Heat-bath dynamics of the paths of a 4-state Markov chain

A doubly infinite sequence of the letters a, b, c, d is a stationary Markov chain, whose transition matrix is [[4,2,0,0], [2,0,2,2], [1,1,1,3], [1,0,2,3]]/6. At rate 1 each site is redrawn given all the others. Bound the generator's gap Δ in equilibrium.

All bounds are rounded outwards (lower ones down, upper ones up). The percentage width comes from the printed bounds, as does the percentage after “at least”, which is rounded down.

Minus the generator is H = Σhᵢ, with projectors hᵢ = 1 − (conditional average over site i). In each context, with a dot for that site, the odds of a:b:c:d are
4:1:0:0 in a·a
4:0:1:1 in b·a
2:0:1:0 in b·b c·b
0:0:1:2 in b·c
0:0:1:1 in b·d
4:2:1:3 in c·a
0:2:1:6 in c·c
0:2:3:9 in c·d
4:0:2:3 in d·a
1:0:1:0 in d·b
0:0:1:3 in d·c
0:0:2:3 in d·d
Elsewhere its value is forced.
The moves connect all fillings of 4 or more sites, so only constants are invariant.

Path coupling gives Δ ≥ κ if a one-site difference between two copies always heals faster, by κ, than it spreads. The same update rule extends to forbidden configurations, so the copies may pass through those. The difference heals at rate 1, and spreads at the total variation by which it shifts a neighbour's law. When the site beyond is a, b, c, d, that is:
difference | left | right | worst total
a/b | 1/5, 1/6, 1/2, 1/3 | 1/3, 1/3, 1, 1 | 3/2
a/c | 4/5, 2/3, 2/5, 4/9 | 2/5, 1/3, 7/9, 6/7 | 58/35
a/d | 4/5, 2/3, 16/35, 4/9 | 5/9, 1/2, 1, 1 | 9/5
b/c | 1, 2/3, 8/9, 3/4 | 1/3, 0, 2/9, 2/7 | 4/3
b/d | 1, 2/3, 11/14, 3/5 | 2/9, 1/6, 1/12, 1/10 | 11/9
c/d | 0, 1/6, 13/126, 3/20 | 1/5, 1/6, 2/9, 13/70 | 7/18
So κ = 1 − 9/5 = −4/5, which fails.

On 2 free sites (in parentheses) between fixed ones, the slowest blocks of H are
c(ab,bc,bd,cb,cc,cd,dc,dd)c: [[84,0,0,−84,0,0,0,0], [0,364,−168,0,−28,0,−168,0], [0,−84,300,0,0,−54,0,−162], [−168,0,0,364,−28,−168,0,0], [0,−56,0,−56,448,−168,−168,0], [0,0,−36,−56,−28,282,0,−162], [0,−56,0,0,−28,0,273,−189], [0,0,−36,0,0,−54,−63,153]]/252, eigenvalues 0, 0.164, 0.880, 1, 1.12, …
c(ab,bc,bd,cb,cc,cd,dc,dd)d: [[210,0,0,−210,0,0,0,0], [0,805,−315,0,−70,0,−420,0], [0,−315,855,0,0,−135,0,−405], [−420,0,0,960,−135,−405,0,0], [0,−140,0,−90,1055,−405,−420,0], [0,0,−90,−90,−135,720,0,−405], [0,−140,0,0,−70,0,588,−378], [0,0,−90,0,0,−135,−252,477]]/630, characteristic polynomial x(x − 1)(x − 2)²(8820x⁴ − 35280x³ + 46651x² − 22742x + 2675), eigenvalues 0, 0.169, 0.857, 1, 1.14, …

The transfer matrix on a, b, c, d is [[4,2,0,0], [2,0,2,2], [1,1,1,3], [1,0,2,3]]/6. From x(x − 1)(36x² − 12x − 5) = 0 its top eigenvalue is 1, with left vector (22, 9, 10, 16) and right (1, 1, 1, 1). So P(aa) = 44/171, P(ab) = 22/171, P(ba) = 1/19, P(bc) = 1/19, P(bd) = 1/19, P(ca) = 5/171, P(cb) = 5/171, P(cc) = 5/171, P(cd) = 5/57, P(da) = 8/171, P(dc) = 16/171, P(dd) = 8/57.

Upper bounds. A test function Σₓe^(ikx)uₓ gives Δ ≤ f/S, its Dirichlet form over its variance, per site. Below, [w] is 1 where the string w occurs and 0 elsewhere. For u = [a] − [d] at k = 0, f sums probability × rate × |change|² over one direction of each move that contributes: a(b→a)a 22/513 × 4/5 × 1; b(c→a)a 1/114 × 2/3 × 1; b(c→a)b 1/114 × 2/3 × 1; b(d→a)a 1/114 × 2/3 × 4; b(d→c)a 1/114 × 1/6 × 1; b(d→c)c 1/57 × 1/3 × 1; b(d→c)d 1/38 × 1/2 × 1; c(b→a)a 5/513 × 2/5 × 1; c(c→a)a 5/1026 × 2/5 × 1; c(c→a)b 5/1026 × 2/3 × 1; c(d→a)a 5/342 × 2/5 × 4; c(d→b)a 5/342 × 1/5 × 1; c(d→b)c 5/171 × 2/9 × 1; c(d→b)d 5/114 × 1/7 × 1; c(d→c)a 5/342 × 1/10 × 1; c(d→c)c 5/171 × 1/9 × 1; c(d→c)d 5/114 × 3/14 × 1; d(c→a)a 8/513 × 4/9 × 1; d(c→a)b 8/513 × 1/2 × 1; d(d→a)a 4/171 × 4/9 × 4; d(d→c)a 4/171 × 2/9 × 1; d(d→c)c 8/171 × 1/4 × 1; d(d→c)d 4/57 × 2/5 × 1. S is the Fourier sum of the covariances at all distances, and both come from unrounded values. The best few distinct bounds from each length of string, with k the best multiple of π/2 or π/3 for each u:
u | mean | covariance at distance 0, 1, … | k | S | f | Δ ≤
[a] | 22/57 | 770/3249, 352/3249, 638/9747 | 0 | 0.759 | 0.0919 | 0.122
[d] | 16/57 | 656/3249, 200/3249, 124/3249 | 0 | 0.502 | 0.117 | 0.234
[a] − [c] | 4/19 | 560/1083, 692/3249, 265/2166 | 0 | 1.519 | 0.2705 | 0.179
[a] − [d] | 2/19 | 710/1083, 368/1083, 2020/9747 | 0 | 2.299 | 0.2534 | 0.111
[aa] | 44/171 | 0.191, 0.105, 0.0482 | 0 | 0.634 | 0.178 | 0.281
[ab] | 22/171 | 0.112, −484/29241, −22/9747 | π | 0.144 | 394/7695 | 0.356
Optimizing u on 2, 3, 4, 5 sites (8, 23, 66, 190 parameters, 0.2 s) gives Δ ≤ 0.0747, 0.0739, 0.0738, 0.0738 at k = 0.

Lower bounds. Let εₘ be the least nonzero level of m consecutive terms with the worst fixed boundary. Terms more than 1 apart commute, so their products are ≥ 0, and ‖h‖ ≤ 1. Squaring the block and adding its translates, as Knabe did, then gives Δ ≥ (mεₘ − 1)/(m − 1), which no length below makes positive. More flexibly, a semidefinite program makes Σᵢⱼhᵢhⱼ/(m − |i − j|) − γΣhᵢ/m + Y⊗1 − 1⊗Y ≥ 0 on the block, where Y acts on the excited states of m − 1 terms, within each class of strings that they connect. Over all translates Y cancels and only distant products are missing, so H² ≥ γH and Δ ≥ γ.
m | largest matrix | εₘ ≥ | that boundary | unknowns in Y | γ | seconds
2 | 12 | 0.1635 | c…c | 26 | fails (≈ −0.065) | 0.06
3 | 35 | 0.0545 | a…d | 310 | fails (≈ −0.0065) | 0.2
4 | 101 | 0.00845 | a…d | 2858 | 0.0194 | 9
5 | 291 | 0.0168 | a…d | – | not run | 0.2

What mattered at m = 4. Each version of that inequality is limited by a worst block state (uncertified), whose products at distance 0, 1, … add up to about the best γ, in units of its energy. With Y = 0 it has 8, 26, 42, 24% of its energy on successive terms, whereas Y forces equal shares.
version | % of its energy in the leading contexts | products by distance | γ
Y = 0 | c·d: 26, b·a: 18, d·b: 16, c·b: 12, the rest: 28 | 1.000, −1.325, 0.005, ≈0 | none
no products beyond distance 1 | d·b: 16, c·d: 16, b·a: 15, c·c: 12, the rest: 41 | 1.000, −1.014 | none
full | b·a: 16, d·b: 16, c·d: 15, c·c: 11, the rest: 42 | 1.0000, −1.0040, 0.0164, 0.0071 | 0.0194

So 0.0194 ≤ Δ ≤ 0.0738, a width of 74% of the upper bound. The level ε₅ ≤ 0.0169, with 4, 18, 35, 32, 11% of its energy on successive terms, lies at least 12% below Δ: the ends put it inside the bulk gap.